Stacking of close-packed layers, with J₁, J₂, J₃, J₄, J₅ and K

An infinite stack of close-packed layers has each layer in position A, B or C, unlike the one below. Let σᵢ = +1 if the step to layer i is A→B, B→C or C→A, and −1 otherwise. The energy is the sum over i of w = −J₁σᵢ₋₁σᵢ − J₂σᵢ₋₂σᵢ − J₃σᵢ₋₃σᵢ − J₄σᵢ₋₄σᵢ − J₅σᵢ₋₅σᵢ − Kσᵢ₋₃σᵢ₋₂σᵢ₋₁σᵢ. Bound the least energy per layer, E₀, over all sequences, for (J₁, J₂, J₃, J₄, J₅, K) = (−4, −3, −3, −2, 1, 2), (5, −5, −2, −1, −6, −6) and (1, 8, −2, −4, 1, −6).

Call a layer h if its two neighbours have the same position, and c otherwise. Then σ changes sign exactly at the h layers, so the letters fix every term. A sequence is a walk v → v′ on 16 states, the last four symbols, and w(x) is the cost of appending x. For any function u, u(v′) − u(v) telescopes, so E₀ ≥ min [w + u(v′) − u(v)] over all steps. Any cycle's mean cost is an upper bound, and the best u reaches the minimum mean cycle.

For (−4, −3, −3, −2, 1, 2), no step is cheaper than appending h to hccc, so E₀ ≥ −4 − 3 − 3 − 2 − 1 + 2 = −11.

v | w(c) | w(h)
cccc | 9 | −9
ccch | −5 | 5
cchc | 5 | −5
cchh | 7 | −7
chcc | 7 | −7
chch | −3 | 3
chhc | 7 | −7
chhh | 5 | −5
hccc | 11 | −11
hcch | −7 | 7
hchc | 3 | −3
hchh | 9 | −9
hhcc | 5 | −5
hhch | −1 | 1
hhhc | 9 | −9
hhhh | 3 | −3

Write the state as abde, with c = +1 and h = −1. A linear program finds the best polynomial u of each degree.
Karp's algorithm finds the cycle (cchch) = 15R, which gives E₀ ≤ −19/5. Gaps are relative to the full range of the energy per layer, from the minimum to the maximum mean cycle, 64/5.
Degree 1, 4 coefficients: u = a − e gives E₀ ≥ −7, a gap of 25%.
Degree 2, 10 coefficients: u = (a − 5d − 6e + ab + 3be − de)/2 gives E₀ ≥ −5, a gap of 9.4%.
Degree 3, 14 coefficients: u = (ab + 4be − 2a − 10b − 12d − 14e − 7bd − 9de − 8bde)/5 gives E₀ ≥ −19/5. Then no excess Δ = w + u(v′) − u(v) + 19/5 is negative:

v | u | Δ(c) | Δ(h)
cccc | −57/5 | 64/5 | 28/5
ccch | −3/5 | 12/5 | 48/5
cchc | 3 | 12/5 | 0
cchh | 1/5 | 48/5 | 12/5
chcc | −17/5 | 16/5 | 0
chch | 21/5 | 0 | 16/5
chhc | −1 | 48/5 | 16/5
chhh | 29/5 | 16/5 | 0
hccc | −11 | 72/5 | 16/5
hcch | −1/5 | 0 | 56/5
hchc | 17/5 | 0 | 8/5
hchh | 3/5 | 56/5 | 0
hhcc | −11/5 | 0 | 4/5
hhch | 27/5 | 4/5 | 0
hhhc | 1/5 | 52/5 | 0
hhhh | 7 | 0 | 4/5

Δ vanishes along chch → hchc → chcc → hcch → cchc → chch, which repeats (cchch), the polytype 15R with layers ABCACBCABACABCB, so E₀ = (3J₂ + 3J₃ − J₁ − J₄ − 5J₅ − K)/5 = −19/5. The only other such cycle, (chhhh) = 15R, shares no state with it, so there is no residual entropy. Now vary J₂ alone. As E₀ is concave, certificates at the crossings and limits (not shown) prove the whole table.

a ground state | E₀ | range
(ch) = 4H | J₂ | J₂ ≤ −5
(cchch) = 15R | (3J₂ − 10)/5 | −5 ≤ J₂ ≤ −3
(chhhh) = 15R | (−22 − J₂)/5 | −3 ≤ J₂ ≤ −2
(h) = 2H | −6 − J₂ | J₂ ≥ −2

For (5, −5, −2, −1, −6, −6), no step is cheaper than appending c to chhh, so E₀ ≥ −5 − 5 + 2 − 1 − 6 − 6 = −21.

v | w(c) | w(h)
cccc | 15 | −15
ccch | −13 | 13
cchc | −15 | 15
cchh | −7 | 7
chcc | 1 | −1
chch | 1 | −1
chhc | −1 | 1
chhh | −21 | 21
hccc | 3 | −3
hcch | −1 | 1
hchc | −3 | 3
hchh | −19 | 19
hhcc | 13 | −13
hhch | −11 | 11
hhhc | −13 | 13
hhhh | −9 | 9

Karp's algorithm finds the cycle (cccch) = 10H, which gives E₀ ≤ −39/5. Gaps are relative to the full range, 114/5.
Degree 1, 4 coefficients: u = e − a − b gives E₀ ≥ −17, a gap of 40%.
Degree 2, 10 coefficients: u = (48d + 89e − 19a − 136ab − 109ad − 143bd − 217be − 172de)/44 gives E₀ ≥ −105/11, a gap of 7.7%.
Degree 3, 14 coefficients: u = (11b + 21d + 32e − 23ab − 18ad + 11ae − 26bd − 36be − 29de − 10abd − 14abe)/10 gives E₀ ≥ −39/5. Then no excess Δ = w + u(v′) − u(v) + 39/5 is negative:

v | u | Δ(c) | Δ(h)
cccc | −81/10 | 114/5 | 0
ccch | −9/10 | 0 | 108/5
cchc | 43/10 | 0 | 86/5
cchh | −1/10 | 52/5 | 0
chcc | 23/2 | 0 | 4
chch | −13/10 | 14 | 32/5
chhc | 19/2 | 4/5 | 0
chhh | −149/10 | 0 | 138/5
hccc | 27/10 | 0 | 6/5
hcch | 87/10 | 12/5 | 0
hchc | 39/10 | 62/5 | 28/5
hchh | −17/10 | 0 | 68/5
hhcc | 7/2 | 20 | 0
hhch | 7/10 | 0 | 82/5
hhhc | −17/10 | 0 | 116/5
hhhh | −161/10 | 66/5 | 84/5

Δ vanishes along ccch → cchc → chcc → hccc → cccc → ccch, which repeats (cccch), the polytype 10H with layers ABCABCBACB, so E₀ = (J₃ + 3J₄ + 5J₅ − 3J₁ − J₂ − K)/5 = −39/5. The only other such cycle, (cchhh) = 10H, shares no state with it, so there is no residual entropy. Now vary J₂ alone.

a ground state | E₀ | range
(ch) = 4H | 7 + J₂ | J₂ ≤ −47/2
(chchh) = 10H | (3J₂ − 12)/5 | −47/2 ≤ J₂ ≤ −17/2
(ccch) = 8H | −15/2 | −17/2 ≤ J₂ ≤ −13/2
(cccch) = 10H | (−44 − J₂)/5 | −13/2 ≤ J₂ ≤ 16
(h) = 2H | 4 − J₂ | J₂ ≥ 16

For (1, 8, −2, −4, 1, −6), no step is cheaper than appending c to hchc, so E₀ ≥ −1 − 8 − 2 − 4 − 1 − 6 = −22.

v | w(c) | w(h)
cccc | 2 | −2
ccch | 8 | −8
cchc | −20 | 20
cchh | 6 | −6
chcc | −4 | 4
chch | 14 | −14
chhc | −14 | 14
chhh | 0 | 0
hccc | 4 | −4
hcch | 6 | −6
hchc | −22 | 22
hchh | 8 | −8
hhcc | −6 | 6
hhch | 16 | −16
hhhc | −12 | 12
hhhh | −2 | 2

Karp's algorithm finds the cycle (ccchhh) = 12H, which gives E₀ ≤ −6. Gaps are relative to the full range, 24.
Degree 1, 4 coefficients: u = a − b gives E₀ ≥ −18, a gap of 50%.
Degree 2, 10 coefficients: u = a + d + ab − ae + 3bd − 2be + 5de gives E₀ ≥ −6. Then no excess Δ = w + u(v′) − u(v) + 6 is negative:

v | u | Δ(c) | Δ(h)
cccc | 8 | 8 | 0
ccch | 4 | 0 | 0
cchc | −10 | 0 | 28
cchh | 6 | 4 | 0
chcc | 4 | 4 | 4
chch | −8 | 16 | 0
chhc | −2 | 0 | 12
chhh | 6 | 0 | 4
hccc | 6 | 12 | 0
hcch | −2 | 4 | 8
hchc | −12 | 0 | 32
hchh | 0 | 12 | 4
hhcc | 6 | 0 | 4
hhch | −10 | 20 | 0
hhhc | 0 | 0 | 8
hhhh | 4 | 0 | 8

Δ vanishes along chhh → hhhc → hhcc → hccc → ccch → cchh → chhh, which repeats (ccchhh), the polytype 12H with layers ABCABABACBAB, so E₀ = (J₄ + K − J₂)/3 = −6. No other cycle ties. A cheapest fault, …(ccchhh) hccchhh (ccchhh)…, pays 4 on chhh → hhhh. Now vary J₃ alone.

a ground state | E₀ | range
(cch) = 6H | (3J₃ − 4)/3 | J₃ ≤ −16/3
(ccch) = 8H | (J₃ − 8)/2 | −16/3 ≤ J₃ ≤ −4
(ccchhh) = 12H | −6 | −4 ≤ J₃ ≤ 2
(ccchh) = 5H | (−28 − J₃)/5 | 2 ≤ J₃ ≤ 16/3
(chhh) = 8H | (−8 − J₃)/2 | 16/3 ≤ J₃ ≤ 8
(c) = 3C | −J₃ | J₃ ≥ 8